Three strictly correlated electrons in a row of two model atoms

On a continuous line, the density ρ is a sum of normalized peaks, with weights 2.1 for exp(−|x|) and 0.9 for exp(−|x − 5|). Pairs at distance d repel with w = 1/(d + 1). V is the least mean repulsion of any plan, a joint distribution of the three positions with density ρ.

Bounds on the repulsion are rounded outwards (lower ones down, upper ones up), but the terms of a sum to the nearest. Gaps come from the printed numbers.

Let N(x) be the mean number to the left of x. For falling, convex w, Seidl's plan is optimal (Colombo, De Pascale and Di Marino): draw t uniformly from (0, 1), and put the electrons where N(x) = t, t + 1 and t + 2. It keeps the count in every interval as steady as whole numbers allow. Here the electrons' territories meet at x = −0.05 and 2.13.

To bound its energy, cut t into K equal slices. Since w is convex, a pair's mean repulsion in a slice is at least w at its mean distance (Jensen), and at most the chord of w there, drawn across all distances that the positions' ranges allow (w at the least, if they are unbounded). For K = 5, with the chords from unrounded positions:
t | ranges of the positions | mean positions | repulsion ≥ | ≤
0 to 0.2 | −∞ to −1.66, −0.05 to 0.15, 2.13 to 3.72 | −2.66, 0.05, 2.92 | 0.2695 + 0.1520 + 0.2584 ≥ 0.679 | 0.865
0.2 to 0.4 | −1.66 to −0.97, 0.15 to 0.40, 3.72 to 4.63 | −1.275, 0.270, 4.232 | 0.3929 + 0.1537 + 0.2015 ≥ 0.748 | 0.767
0.4 to 0.6 | −0.97 to −0.56, 0.40 to 0.73, 4.63 to 5.13 | −0.75, 0.56, 4.89 | 0.4329 + 0.1506 + 0.1876 ≥ 0.771 | 0.785
0.6 to 0.8 | −0.56 to −0.27, 0.73 to 1.22, 5.13 to 5.83 | −0.41, 0.96, 5.44 | 0.4219 + 0.1460 + 0.1825 ≥ 0.750 | 0.765
0.8 to 1 | −0.27 to −0.05, 1.22 to 2.13, 5.83 to ∞ | −0.16, 1.61, 6.83 | 0.36101 + 0.12516 + 0.16077 ≥ 0.646 | 0.734

Averaging over the slices, with the last upper bound standing for V in gap/V:
K | V ≥ | V ≤ | gap/V | time
1 | 0.702 | 2.315 | 223% | 0.01 s
2 | 0.708 | 1.008 | 41% | 0.01 s
5 | 0.7188 | 0.7832 | 8.9% | 0.02 s
20 | 0.7234 | 0.7308 | 1.0% | 0.07 s
100 | 0.72408 | 0.72485 | 0.11% | 0.2 s
500 | 0.724147 | 0.724244 | 0.013% | 1 s

The dual certificate is the Kantorovich potential u, whose slope at x is the leftward force from the other electrons when one is at x. With u(−∞) = 0, uncertified and from unrounded positions:
x | ρ | N(x) | the others | u′ | u
−4 | 0.019 | 0.019 | 0.0, 2.3 | 0.060 | 0.342
−3 | 0.052 | 0.052 | 0.0, 2.5 | 0.086 | 0.413
−2 | 0.14 | 0.143 | 0.1, 3.3 | 0.130 | 0.520
−1 | 0.39 | 0.387 | 0.4, 4.6 | 0.199 | 0.683
0 | 1.1 | 1.053 | −3.0, 2.5 | 0.018 | 0.868
1 | 0.39 | 1.722 | −0.4, 5.5 | −0.144 | 0.742
2 | 0.16 | 1.980 | −0.1, 8.1 | −0.086 | 0.631
3 | 0.11 | 2.109 | −2.3, 0.1 | −0.090 | 0.530
4 | 0.18 | 2.246 | −1.5, 0.2 | −0.067 | 0.453
5 | 0.46 | 2.543 | −0.7, 0.6 | −0.057 | 0.391
6 | 0.17 | 2.832 | −0.2, 1.3 | −0.050 | 0.337
7 | 0.062 | 2.938 | −0.1, 1.8 | −0.041 | 0.292
8 | 0.023 | 2.977 | −0.1, 2.0 | −0.032 | 0.255

Moving the peaks, with their shapes fixed (K = 200):
centres | V ≥ | V ≤
0, 2.5 | 0.92365 | 0.92404
0, 3.75 | 0.80526 | 0.80561
0, 7.5 | 0.62964 | 0.62992
0, 10 | 0.57891 | 0.57918